Three-index conditions on a few orbitals: HMgOH with Mg–O at 2.6 Å, (8e, 9o)

The model geometry is linear, with these bond lengths in Å: Mg–O 1.76; O–H1 0.95; Mg–H2 1.69. From there Mg–O is set to 2.6 Å, the pieces moving rigidly. H is the Coulomb Hamiltonian of 8 electrons in the 9 natural orbitals of a ¹A₁ CASSCF/cc-pVDZ solution, with 7 inner orbitals (5 a₁, 1 b₁, 1 b₂) kept full. This finite model is defined by its integrals in double precision, and its lower bounds say nothing about the continuum.

Orbitals (C2v labels; main atomic weights; outer means beyond the valence shells):
1 (b₁), 2 (b₂): O 2pπ
3 (a₁): σ(Mg–O, O–H1); O 2p 68%, H1 1s 24%
4 (a₁): σ(Mg–H2); H2 1s 67%, Mg 3s 24%
5 (a₁): σ*(Mg–H2); Mg 3s 53%, H2 1s 31%
6 (a₁): σ*(O–H1); H1 1s 47%, O 2p 24%
7 (b₁), 8 (b₂): outer O pπ
9 (a₁): partly outer σ

The determinant Φ with occupations |222200000⟩ lies at −275.5444 hartree. E is H's lowest singlet eigenvalue, in millihartree (mEh) from there, and −E will be called the correlation energy. On which orbitals must T1 and T2′ be imposed to mend the DQG lower bound?

Energy bounds are rounded outwards (lower ones down, upper ones up). The gaps and percentages that follow come from the printed numbers.

⟨H⟩ is linear in the one- and two-electron density matrices (the moments), so its minimum under conditions that every state obeys is a lower bound, here certified in interval arithmetic. The minimizing moments are called the optimum. With annihilators a, occupations n = a†a and their total N, ⟨B†B⟩ ≥ 0 for any linear combination B of monomials aa (D), a†a† (Q) or a†a (G). For aaa (T1) or a†aa (T2), the three-electron terms cancel in ⟨B†B + BB†⟩ ≥ 0. T2′ is ⟨B†B + CC†⟩ ≥ 0, where C is of type a†aa and B adds single annihilators to it. The moments are spin-invariant, and obey the sum rules ⟨X(N − 8)⟩ = ⟨XS_z⟩ = 0 for X = 1 or a†a.

Full CI (1,436 ¹A₁ functions) gives a state Ψ with the leading weights |222200000⟩ 0.944, |222020000⟩ 0.018, |112200110⟩ 0.0065, |220202000⟩ 0.0050, |121201100⟩ 0.0048, |211201010⟩ 0.0048 and occupations 1.977, 1.977, 1.971, 1.960, 0.041, 0.024, 0.022, 0.022, 0.006. Ψ proves E ≤ −115.603 and is numerically exact, so a lower bound's gap to that is its own slack. DQG gives E ≥ −120.55 in 0.3 s, a gap of 4.947 mEh, or 4.3% of the correlation energy.

Restricted to k orbitals, T1 and T2′ are matrices with one row for each operator, or k(2k² − k + 1) spin-adapted rows. The DQG optimum, with (uncertified) occupations 1.972, 1.972, 1.971, 1.959, 0.044, 0.026, 0.023, 0.023, 0.009, violates them by over 10⁻⁵ on 8 of the 36 pairs, 58 of the 84 triples and 118 of the 126 quadruples of orbitals. An eigenvalue is the least value of a condition's mean square over B with coefficients of norm 1. Each line below adds the conditions on one of the most violated sets to DQG, or on all sets of a size at once, as separate matrices.
orbitals | rows | lowest eigenvalue | E ≥ | DQG gap closed
{6,9} | 14 | −0.0023 | −120.43 | 2.4%
{1,9} | 14 | −0.00043 | −120.55 | 0%
{5,6,9} | 48 | −0.0032 | −120.29 | 5.3%
{3,6,9} | 48 | −0.0024 | −120.29 | 5.3%
{6,7,9} | 48 | −0.0024 | −120.41 | 2.8%
{3,5,6,9} | 116 | −0.0034 | −119.93 | 13%
{5,6,7,9} | 116 | −0.0033 | −120.26 | 5.9%
{5,6,8,9} | 116 | −0.0033 | −120.26 | 5.9%
{1,5,6,9} | 116 | −0.0032 | −120.27 | 5.7%
all pairs | 504 | – | −120.42 | 2.6%
all triples | 4032 | – | −119.83 | 15%

Now grow the best of those quadruples, 3 [σ(Mg–O, O–H1)], 5 [σ*(Mg–H2)], 6 [σ*(O–H1)] and 9 [partly outer σ], by adding each time the orbital that exposes the lowest eigenvalue. The DQG optimum violates T1 on the set. Take B₁ = a₉↓a₉↑a₃↑, B₂ = a₉↑a₆↓a₃↑ and B₃ = a₆↓a₆↑a₃↑ (braces are anticommutators).
rounded mean of | Ψ | DQG
{B₁†, B₁} = n₃↑n₉↑n₉↓ + (1−n₃↑)(1−n₉↑)(1−n₉↓) = 1 − n₃↑ − n₉↑ − n₉↓ + n₃↑n₉↑ + n₃↑n₉↓ + n₉↑n₉↓ | 0.0120 | 0.0103
{B₂†, B₂} = n₃↑n₆↓n₉↑ + (1−n₃↑)(1−n₆↓)(1−n₉↑) | 0.0060 | 0.0038
{B₃†, B₃} = n₃↑n₆↑n₆↓ + (1−n₃↑)(1−n₆↑)(1−n₆↓) | 0.0036 | 0.0012
{B₁†, B₂} = −[n₃↑n₉↑ − (1−n₃↑)(1−n₉↑)]a†₉↓a₆↓ = (1 − n₃↑ − n₉↑)a†₉↓a₆↓ | −0.0008 | −0.0014
{B₁†, B₃} = [n₃↑ + (1−n₃↑)]a†₉↑a†₉↓a₆↓a₆↑ = a†₉↑a†₉↓a₆↓a₆↑ | 0.0035 | 0.0038
{B₂†, B₃} = −[n₃↑n₆↓ − (1−n₃↑)(1−n₆↓)]a†₉↑a₆↑ = (1 − n₃↑ − n₆↓)a†₉↑a₆↑ | 0.0010 | 0.0014
For B = B₁ + B₂ − 2B₃, the last column gives ⟨B†B + BB†⟩ = 0.0103 + 0.0038 + 4×0.0012 − 2×0.0014 − 4×0.0038 − 4×0.0014 = −0.0047, against 0.0128 in Ψ.
The DQG optimum violates T2′ on the set. Take B₁ = a†₅↓a₉↑a₅↑ and B₂ = a†₉↓a₉↑a₅↑.
rounded mean of | Ψ | DQG
{B₁†, B₁} = n₅↑(1−n₅↓)n₉↑ + (1−n₅↑)n₅↓(1−n₉↑) = n₅↓ − n₅↑n₅↓ + n₅↑n₉↑ − n₅↓n₉↑ | 0.00085 | 0.00160
{B₂†, B₂} = n₅↑n₉↑(1−n₉↓) + (1−n₅↑)(1−n₉↑)n₉↓ | 0.00073 | −0.00006
{B₁†, B₂} = −[n₅↑n₉↑ − (1−n₅↑)(1−n₉↑)]a†₉↓a₅↓ = (1 − n₅↑ − n₉↑)a†₉↓a₅↓ | −0.00028 | −0.00079
The last column's −0.00006 for B₂ is already impossible, and the cross term makes it worse. For B = B₁ + 2B₂, ⟨B†B + BB†⟩ = 0.00160 − 4×0.00006 − 4×0.00079 = −0.00180, against 0.00265 in Ψ. With 116 rows on {3,5,6,9} (0.4 s), E ≥ −119.93: 13% of the DQG gap is closed.

Adding orbital 1, 2, 4, 7 or 8 would expose an eigenvalue of −0.00090, −0.00090, −0.0024, −0.0015 or −0.0015, so 4 [σ(Mg–H2)] is next. The previous optimum violates T1 on the enlarged set. For B = a₆↑a₅↑a₄↓, {B†, B} = n₄↓n₅↑n₆↑ + (1−n₄↓)(1−n₅↑)(1−n₆↑) = 1 − n₄↓ − n₅↑ − n₆↑ + n₄↓n₅↑ + n₄↓n₆↑ + n₅↑n₆↑ has the mean 0.0002 in Ψ, but −0.0007 in that optimum.
The previous optimum violates T2′ on the enlarged set. Take B₁ = a†₃↓a₆↓a₄↑ and B₂ = a†₃↓a₅↓a₄↑.
rounded mean of | Ψ | optimum
{B₁†, B₁} = (1−n₃↓)n₄↑n₆↓ + n₃↓(1−n₄↑)(1−n₆↓) = n₃↓ − n₃↓n₄↑ − n₃↓n₆↓ + n₄↑n₆↓ | 0.0295 | 0.0259
{B₂†, B₂} = (1−n₃↓)n₄↑n₅↓ + n₃↓(1−n₄↑)(1−n₅↓) | 0.0011 | −0.0001
{B₁†, B₂} = [(1−n₃↓)n₄↑ − n₃↓(1−n₄↑)]a†₆↓a₅↓ = −(n₃↓ − n₄↑)a†₆↓a₅↓ | −0.0044 | −0.0042
The last column's −0.0001 for B₂ is already impossible, and the cross term makes it worse. For B = B₁ + 4B₂, ⟨B†B + BB†⟩ = 0.0259 − 16×0.0001 − 8×0.0042 = −0.0093, against 0.0119 in Ψ. With 230 rows on {3,4,5,6,9} (0.6 s), E ≥ −118.72: 37% of the DQG gap is closed.

Adding orbital 1, 2, 7 or 8 would expose an eigenvalue of −0.0020, −0.0020, −0.0022 or −0.0022, so 7 [outer O pπ] is next. The previous optimum violates T1 on the enlarged set. For B = a₇↓a₅↑a₄↑, {B†, B} = n₄↑n₅↑n₇↓ + (1−n₄↑)(1−n₅↑)(1−n₇↓) = 1 − n₄↑ − n₅↑ − n₇↓ + n₄↑n₅↑ + n₄↑n₇↓ + n₅↑n₇↓ has the mean 0.0008 in Ψ, but −0.0006 in that optimum.
The previous optimum violates T2′ on the enlarged set. Take B₁ = a†₃↓a₇↓a₄↑, B₂ = a†₄↓a₇↓a₃↑ and B₃ = a†₄↓a₇↓a₄↑.
rounded mean of | Ψ | optimum
{B₁†, B₁} = (1−n₃↓)n₄↑n₇↓ + n₃↓(1−n₄↑)(1−n₇↓) = n₃↓ − n₃↓n₄↑ − n₃↓n₇↓ + n₄↑n₇↓ | 0.02064 | 0.01751
{B₂†, B₂} = n₃↑(1−n₄↓)n₇↓ + (1−n₃↑)n₄↓(1−n₇↓) | 0.01183 | 0.01287
{B₃†, B₃} = n₄↑(1−n₄↓)n₇↓ + (1−n₄↑)n₄↓(1−n₇↓) | 0.00062 | 0.00046
{B₁†, B₂} = −[n₇↓ + (1−n₇↓)]a†₄↑a†₄↓a₃↓a₃↑ = −a†₄↑a†₄↓a₃↓a₃↑ | −0.00076 | −0.00086
{B₁†, B₃} = −[n₄↑n₇↓ − (1−n₄↑)(1−n₇↓)]a†₄↓a₃↓ = (1 − n₄↑ − n₇↓)a†₄↓a₃↓ | 0.00240 | 0.00157
{B₂†, B₃} = [(1−n₄↓)n₇↓ − n₄↓(1−n₇↓)]a†₃↑a₄↑ = −(n₄↓ − n₇↓)a†₃↑a₄↑ | 0.00185 | 0.00249
For B = B₁ + 2B₂ − 8B₃, the last column gives ⟨B†B + BB†⟩ = 0.01751 + 4×0.01287 + 64×0.00046 − 4×0.00086 − 16×0.00157 − 32×0.00249 = −0.00981, against 0.00700 in Ψ. With 402 rows on {3,4,5,6,7,9} (0.7 s), E ≥ −118.50: 41% of the DQG gap is closed.

Adding orbital 1, 2 or 8 would expose an eigenvalue of −0.0041, −0.0017 or −0.0027, so 1 [O 2pπ] is next. With 644 rows on {1,3,4,5,6,7,9} (2.4 s), E ≥ −117.94: 53% of the DQG gap is closed.

Adding orbital 2 or 8 would expose an eigenvalue of −0.0040 or −0.0028, so 2 [O 2pπ] is next. With 968 rows on {1,2,3,4,5,6,7,9} (2.7 s), E ≥ −117.542: 61% of the DQG gap is closed.

Orbital 8 [outer O pπ] comes last. With 1,386 rows on {1,2,3,4,5,6,7,8,9} (3.9 s), E ≥ −115.847: 95% of the DQG gap is closed, and 0.244 mEh (0.21% of the correlation energy) is left.

Leaving one orbital out loses part of the full gain, from DQG to T1 and T2′ on all orbitals:
orbital | occupation in Ψ | E ≥ | share of the full gain lost
1 [O 2pπ] | 1.977 | −117.65 | 38%
2 [O 2pπ] | 1.977 | −117.65 | 38%
3 [σ(Mg–O, O–H1)] | 1.971 | −119.32 | 74%
4 [σ(Mg–H2)] | 1.960 | −117.423 | 34%
5 [σ*(Mg–H2)] | 0.041 | −117.77 | 41%
6 [σ*(O–H1)] | 0.024 | −119.32 | 74%
7 [outer O pπ] | 0.022 | −117.542 | 36%
8 [outer O pπ] | 0.022 | −117.542 | 36%
9 [partly outer σ] | 0.006 | −118.07 | 47%

So 7 of the 9 orbitals, with 46% of the rows, bring 55% of what all 9 gain.